Slowest relaxation of a stirred mixture of 4 species

N particles react by
A + C ⇌ A + D, k = 3 forward, 2 back
A + C ⇌ 2B, k = 1 forward, 4 back
A + D ⇌ 2B, k = 1 forward, 6 back
B + C ⇌ B + D, k = 3 forward, 2 back
2C ⇌ C + D, k = 3 forward, 2 back
C + D ⇌ 2D, k = 3 forward, 2 back
at rates k·nn′/N, or k·n(n − 1)/N for like reactants. Bound the master equation's least nonzero decay rate Δ, over all compositions, as N → ∞.

Write dp/dt = −Hp/N. Detailed balance holds at A:B:C:D = 2:1:2:3, so H is similar to a sum of positive terms hᵢⱼ, one for each pair of particles. It conserves n(B) + 2n(C) + 2n(D). Two particles: H = [[4,−2,−8], [−3,3,−12], [−1,−1,20]] on AC,AD,BB; H = [[3,−2], [−3,2]] on BC,BD; H = [[6,−2,0], [−6,5,−4], [0,−3,4]] on CC,CD,DD; and H = 0 on any other pair. So a pair term has norm 21.

Upper bounds. The fractions obey a′ = −ac − ad + 10b², b′ = 2ac + 2ad − 20b², c′ = −4ac + 2ad + 4b² − 3bc + 2bd − 3c² − cd + 2d², d′ = 3ac − 3ad + 6b² + 3bc − 2bd + 3c² + cd − 2d². Near an equilibrium, linear observables are eigenfunctions up to an error of order 1/√N, so each nonzero eigenvalue x of the linearized dynamics is at least Δ. Among the species present, its matrix is minus the Jacobian. For absent species it is instead minus the rate matrix of one such particle in that background, which counts as lost when a reaction leaves two of them. A search for equilibria with low x gave these examples. By composition A:B:C:D,
1:0:0:0 has [[0,0,0,0], [0,0,0,0], [0,0,4,−2], [0,0,−3,3]], x²(x − 1)(x − 6) = 0, so Δ ≤ 1.
0:0:2:3 has [[1,0,0,0], [0,0,0,0], [0,0,3,−2], [0,0,−3,2]], x²(x − 1)(x − 5) = 0, so Δ ≤ 1.
1:3:36:54 has [[90,−60,1,1], [−180,120,−2,−2], [36,−24,283,−188], [54,−36,−282,189]]/94, x²(94x − 211)(94x − 471) = 0, so Δ ≤ 211/94.
2:1:2:3 has [[5,−20,2,2], [−10,40,−4,−4], [2,−8,26,−16], [3,−12,−24,18]]/8, x²(4x − 21)(8x − 47) = 0, so Δ ≤ 21/4.
1:1:4:6 has [[10,−20,1,1], [−20,40,−2,−2], [4,−8,37,−24], [6,−12,−36,25]]/12, x²(4x − 17)(12x − 61) = 0, so Δ ≤ 17/4.

Lower bounds. H² sums products of pair terms that coincide (≥ 0), share one particle (T) or are disjoint (R ≥ 0). If T + tR ≥ κH for n particles and some fixed t, averaging over the n-subsets of N particles gives T + tR(n − 3)/(N − 3) ≥ κH(N − 2)/(n − 2). For large N the left side is at most H², so Δ ≥ κ/(n − 2). For n = 3, κ is the least generalized eigenvalue away from the zero mode. On the classes of connected states on which H acts:
AAC,AAD,ABB: H = [[8,−4,−8], [−6,6,−12], [−2,−2,20]], T = [[44,−28,−8], [−42,30,−12], [−2,−2,20]], (κ − 1)(κ − 6) = 0, κ = 1
ABC,ABD,BBB: H = [[7,−4,−24], [−6,5,−36], [−1,−1,60]], T = [[52,−8,−960], [−12,48,−1440], [−40,−40,2400]], (11κ − 60)(κ − 40) = 0, κ = 60/11
ACC,ACD,ADD,BBC,BBD: H = [[14,−4,0,−8,0], [−12,12,−8,−12,−8], [0,−6,10,0,−12], [−2,−1,0,26,−4], [0,−1,−2,−6,24]], T = [[152,−68,24,−104,64], [−204,154,−112,−60,24], [54,−84,90,144,−108], [−26,−5,16,278,−172], [24,3,−18,−258,192]], (κ − 1)(11κ − 156)(17κ² − 351κ + 1404) = 0, κ = 1
BCC,BCD,BDD: H = [[12,−4,0], [−12,10,−8], [0,−6,8]], T = [[114,−56,24], [−168,122,−88], [54,−66,64]], (κ − 5)(2κ − 25) = 0, κ = 5
CCC,CCD,CDD,DDD: H = [[18,−4,0,0], [−18,16,−8,0], [0,−12,14,−12], [0,0,−6,12]], T = [[252,−92,24,0], [−414,278,−160,72], [162,−240,238,−204], [0,54,−102,132]], (κ − 5)(2κ − 25)(κ − 20) = 0, κ = 5
So Δ ≥ 1.

Lower bounds on Δ as n grows. Knabe's version uses only the n-particle gap ε and the pair term's norm, and the other columns are κ/(n − 2):
n | largest matrix | gap ε of H ≥ | Knabe (ε − 21)/(n − 2) | t = 0 | t = 1 | t = 100 | seconds
3 | 5 | 10 | none | 1 | 1 | 1 | 0.04
4 | 7 | 15 | none | 1 | 1 | 1 | 0.08
5 | 9 | 20 | none | 1 | 1 | 1 | 0.1
7 | 15 | 26 | 1 | 1 | 1 | 1 | 0.1
10 | 26 | 29 | 1 | 1 | 1 | 1 | 0.3
15 | 51 | 34 | 1 | 1 | 1 | 1 | 0.8
25 | 126 | 44 | 1 | 1 | 1 | 1 | 13

So Δ = 1 exactly. A worst state (uncertified) at n = 25, t = 100 has mean composition 94:4:1:1%, against 100:0:0:0% for the nearest tied best equilibrium above.